Stability against breakup of charges (+4, +1, −3, −2) of masses (5, 5, 5, 1) in a plane

Four point charges move in a continuous plane, with H = Σ pᵢ²/2mᵢ + Σᵢ<ⱼ qᵢqⱼ/rᵢⱼ and ħ = 1. Particles 1 to 4 have charges +4, +1, −3, −2 and masses 5, 5, 5, 1. E is the bottom of the spectrum, at zero total momentum. Labels such as 13 name groups of particles. Is there a bound state, and by how much?

All bounds are rounded outwards (lower ones down, upper ones up). Percentages come from the printed numbers and, except the first trial function's, are rounded down.

By the HVZ theorem the continuum starts at the lowest breakup into two fragments. A trial energy proves binding only against lower bounds on those. A fragment with no attraction counts as 0, and a pair with attraction −g/r and ν = 1/mᵢ + 1/mⱼ has −2g²/ν. Triples are bounded below by a verified local energy (Barta) or by their pairs. Upper bounds come from Gaussians or from their own breakups. Rounded outwards:
13: g = 12, ν = 0.4, energy −720
14: g = 8, ν = 1.2, energy [−106.67, −106.66]
23: g = 3, ν = 0.4, energy −45
24: g = 2, ν = 1.2, energy [−6.67, −6.66]
123: [−721.10, −720.00], not shown to be below its pair 13
124: [−106.86, −106.66], not shown to be below its pair 14
134: [−731.80, −728.24], at least 1.1% below its pair 13
234: [−45.07, −45.00], not shown to be below its pair 23

The breakups are:
fragments | their charges | energy
134 + 2 | −1, +1 | [−731.80, −728.24]
13 + 24 | +1, −1 | [−726.67, −726.66]
123 + 4 | +2, −2 | [−721.10, −720.00]
14 + 23 | +2, −2 | [−151.67, −151.66]
124 + 3 | +3, −3 | [−106.86, −106.66]
234 + 1 | −4, +4 | [−45.07, −45.00]
12 + 34 | +5, −5 | 0
The lowest is 134 + 2. If the lowest breakup has oppositely charged fragments, their 1/r tail binds them. Here every breakup is of that type. So the system is bound whatever a trial function gives.

A first trial function is exp(−Σ aᵢⱼrᵢⱼ²), with a₁₃ = 1400, a₁₄ = 3.4, a₂₃ = 1.8, a₂₄ = 3.2 and the rest zero. Its kinetic energy is Σaν ≈ (1400 × 0.4 + 3.4 × 1.2 + 1.8 × 0.4 + 3.2 × 1.2) ≈ 569. Each ⟨1/r⟩ is √(2π/Ω), where Ω is the pair's resistance in a network of conductances aᵢⱼ: Ω₁₂ = 0.2902, Ω₁₃ = 7.138×10⁻⁴, Ω₁₄ = 0.2197, Ω₂₃ = 0.2901, Ω₂₄ = 0.2285, Ω₃₄ = 0.2201. The potential energy is 4 × 4.653 − 12 × 93.82 − 8 × 5.348 − 3 × 4.654 − 2 × 5.244 + 6 × 5.343 ≈ −1142. The total, about −573, is 22% short of −731.80.

Sums of such Gaussians, with every aᵢⱼ locally optimized as a random search adds terms, under a growing cap on their widths, give in ball arithmetic the upper bounds U. Margins are relative, and rounded down.
Gaussians | U | margin below −731.80 | below −728.24 (no proof) | seconds
1 | −573 | −21.7% | −21.4% | 0.03
3 | −718 | −1.89% | −1.41% | 0.1
8 | −729 | −0.383% | 0.104% | 0.4
20 | −731.57 | −0.0315% | 0.457% | 1.2
60 | −732.50 | 0.0956% | 0.584% | 3.2
200 | −732.59 | 0.107% | 0.597% | 11

U first passes −731.80 with 60 Gaussians. The system is bound, by at least 0.790. A separate splitting of H into triples gives E ≥ −739.3, so the binding energy is at most 11.1.

In the last trial state (⟨1/r⟩ is rounded so as to raise the energy, and ⟨r⟩ is uncertified):
pairs | qᵢqⱼ | ⟨1/r⟩ | ⟨r⟩ | ⟨r⟩ of the pair alone
12 | +4 | 4.7496 | 0.312 | –
13 | −12 | 119.81 | 0.0167 | 0.0167
14 | −8 | 8.3551 | 0.242 | 0.0750
23 | −3 | 4.8098 | 0.312 | 0.0667
24 | −2 | 6.6373 | 0.289 | 0.300
34 | +6 | 8.0143 | 0.242 | –